Moment hierarchy for the transverse-field Ising ferromagnet on a three-coordinated hexagonal net, J = (−1, −1), h = 2

Spins 1/2 with Pauli matrices X, Y, Z sit on an infinite three-coordinated hexagonal net. Its 3D cell has six sites (A1 to A6), and A5(0,−1,1) is A5 shifted by (0,−1,1) cells. Each cell's nine bonds form two symmetry classes:
class 1, J₁ = −1: A1–A2, A3–A6, A4–A5 (making dimers)
class 2, J₂ = −1: A1–A3, A1–A5(0,−1,1), A2–A4(1,0,1), A2–A6(0,−1,0), A3–A4, A5–A6(−1,0,0) (making chains)
H = Σ J ZᵢZⱼ − h Σ Xᵢ counts each bond once, with h = 2. Bound the ground-state energy per site, e.

Bounds and proved ranges are rounded outwards (lower ends down, upper ends up). Gaps and percentages come from the printed numbers.

Let z₁, z₂ be the means of ⟨ZZ⟩ over each class and x that of ⟨X⟩ over the sites. Then e = −0.5 z₁ − z₂ − 2x. Squares give a first bound. Products are symmetrized, so that anticommuting strings cancel, and a string outside H is bounded by ±1.
Call A1 site 0 and A2, A3, A5(0,−1,1) sites 1 to 3, with T₁ = Z₀Z₁, T₂ = Z₀Z₂+Z₀Z₃ and T₃ = X₀. For V = −1.25 + 0.25 T₁ + 0.25 T₂ + T₃,
  0 ≤ V² = 1.5625 − 0.625 T₁ − 0.625 T₂ − 2.5 T₃ + 0.0625 T₁² + 0.125 T₁T₂ + 0.5 T₁T₃ + 0.0625 T₂² + 0.5 T₂T₃ + T₃².
On average T₁ = z₁, T₂ = 2z₂, T₃ = x, T₁² = 1, T₁T₂ ≤ 2, T₁T₃ = 0, T₂² ≤ 4, T₂T₃ = 0 and T₃² = 1, so −0.625 z₁ − 1.25 z₂ − 2.5 x ≥ −3.125.
Multiplying by 0.8 gives e ≥ −2.5000.

Any state bounds e from above. These repeat a unit along the given cell vectors, perhaps with commuting or disjoint gates on top, so that interval arithmetic can evaluate them on the infinite lattice.
optimized unit | repeated by | e ≤
six unentangled spins | (1,0,0) (0,1,0) (0,0,1) | −2.1666
six spins with 9 commuting gates exp(−iθSᶻSᶻ), one a bond, in local axes | (1,0,0) (0,1,0) (0,0,1) | −2.2052
one 16-site and one 8-site cluster | (2,0,0) (0,2,0) (0,0,1) | −2.1904
one 16-site and one 8-site cluster joined by four 4-site, two 3-site and one 2-site gate | (2,0,0) (0,2,0) (0,0,1) | −2.2107

The matrix ⟨P†Q⟩ over any list of operators is positive semidefinite in every state. A ground state averaged over symmetries keeps its energy, so entries can be equated under translations and 12 point operations, and many vanish or coincide by spin symmetries and time reversal. Optimizing over the remaining entries, or moments, is a semidefinite program, whose dual certificate is verified in interval arithmetic. The list is centred on A1, with 1 included, and reach is the sum of an operator's sites' distances from the centre, in bonds. For example, with A1, A2, A3, A5(0,−1,1) as sites 0 to 3, the matrix's real part includes
P \ Q | Z₀ | Z₁ | Z₂ | Z₃ | iY₀
Z₀ | 1 | z₁ | z₂ | z₂ | x
Z₁ | z₁ | 1 | ⟨Z₁Z₂⟩ | ⟨Z₁Z₂⟩ | 0
Z₂ | z₂ | ⟨Z₁Z₂⟩ | 1 | ⟨Z₂Z₃⟩ | 0
Z₃ | z₂ | ⟨Z₁Z₂⟩ | ⟨Z₂Z₃⟩ | 1 | 0
iY₀ | x | 0 | 0 | 0 | 1

rung | operators added (how many) | moments | e ≥ | relative gap to −2.2107 | uncertified z₁, z₂, x | seconds
1 | X, Y, Z to reach 1 (12); H's own bond strings to reach 1 (3) | 16 | −2.3325 | 5.5% | 0.53, 0.53, 0.77 | <0.1
2 | X, Y, Z to reach 3 (66); H's own bond strings to reach 3 (9) | 223 | −2.2549 | 2.0% | 0.50, 0.50, 0.75 | <0.1
3 | other Pauli strings on bonds to reach 1 (24) | 352 | −2.2352 | 1.1% | 0.46, 0.46, 0.77 | 0.1
4 | products of spins two steps apart to reach 2 (81) | 820 | −2.2299 | 0.87% | 0.45, 0.45, 0.78 | 0.5
5 | three-spin products to reach 2 (81) | 1183 | −2.2282 | 0.79% | 0.45, 0.45, 0.78 | 2
6 | X, Y, Z to reach 4 (138); H's own bond strings to reach 5 (21); other Pauli strings on bonds to reach 3 (72) | 3770 | −2.2212 | 0.47% | 0.45, 0.45, 0.78 | 16
Three-spin products live on connected triples.

Starting from rung 5's −2.2282, each group of operators is either dropped or extended by one shell, and the extensions' gains were used to choose rung 6:
operators | e ≥ if dropped | next reach (how many) | moments | e ≥ if extended
X, Y, Z | −2.2409 | 4 (138) | 2767 | −2.2225
H's own bond strings | −2.2283 | 5 (21) | 1508 | −2.2281
other Pauli strings on bonds | −2.2290 | 3 (72) | 1671 | −2.2266
products of spins two steps apart | −2.2300 | not run | – | –
three-spin products | −2.2299 | 3 (243) | 2406 | −2.2256
Dropping X, Y, Z costs most, 0.0127 or 73% of that rung's gap. Of the extensions that were run, that of X, Y, Z gains most, 0.0057 or 33% of that rung's gap. Adding other Pauli strings on bonds gained 0.0197 at first, but only 0.0008 of that is lost by dropping them now.

Rung 6 raises the −2.5000 worked out above to −2.2212, with a separate certificate that isn't printed. So −2.2212 ≤ e ≤ −2.2107, which is 0.0441 to 0.0546 below the unentangled state's −2.1666. Quantum Monte Carlo on 1296 sites at temperature 1/10 gives an uncertified −2.2126 ± 0.0005. Minimizing and maximizing a mean under rung 5 and e ≤ −2.2107 bounds it too.
symmetry-averaged mean | rung 6, uncertified | best trial state | proved range
z₁ | 0.446 | 0.457 | 0.256 to 0.612
z₂ | 0.446 | 0.457 | 0.275 to 0.604
x | 0.776 | 0.763 | 0.654 to 0.894
ZZ on A1–A6 (2 steps) | 0.359 | not run | 0.140 to 0.563
ZZ on A1–A4 (2 steps) | 0.359 | not run | 0.128 to 0.567
ZZ on A1–A3(0,−1,0) (3 steps) | 0.335 | not run | 0.050 to 0.564
ZZ on A1–A2(0,1,0) (3 steps) | 0.335 | not run | not run
ZZ on A1–A4(1,0,0) (4 steps) | 0.331 | not run | not run

At other values of h, rung 5 and a state with commuting gates, its repeating unit and angles chosen afresh for each row, give these bounds, beside the rung's uncertified means:
h | e ≥ | e ≤ | relative gap | z₁ | z₂ | x | ZZ on A1–A6
0.5 | −1.5419 | −1.5418 | 0.0065% | 0.97 | 0.97 | 0.17 | 0.97
1 | −1.6706 | −1.6689 | 0.10% | 0.88 | 0.88 | 0.35 | 0.88
1.5 | −1.8950 | −1.8868 | 0.43% | 0.71 | 0.71 | 0.55 | 0.69
2.5 | −2.6597 | −2.6407 | 0.72% | 0.24 | 0.24 | 0.92 | 0.11
3 | −3.1290 | −3.1194 | 0.31% | 0.18 | 0.18 | 0.95 | 0.06
4 | −4.0951 | −4.0913 | 0.093% | 0.13 | 0.13 | 0.98 | 0.03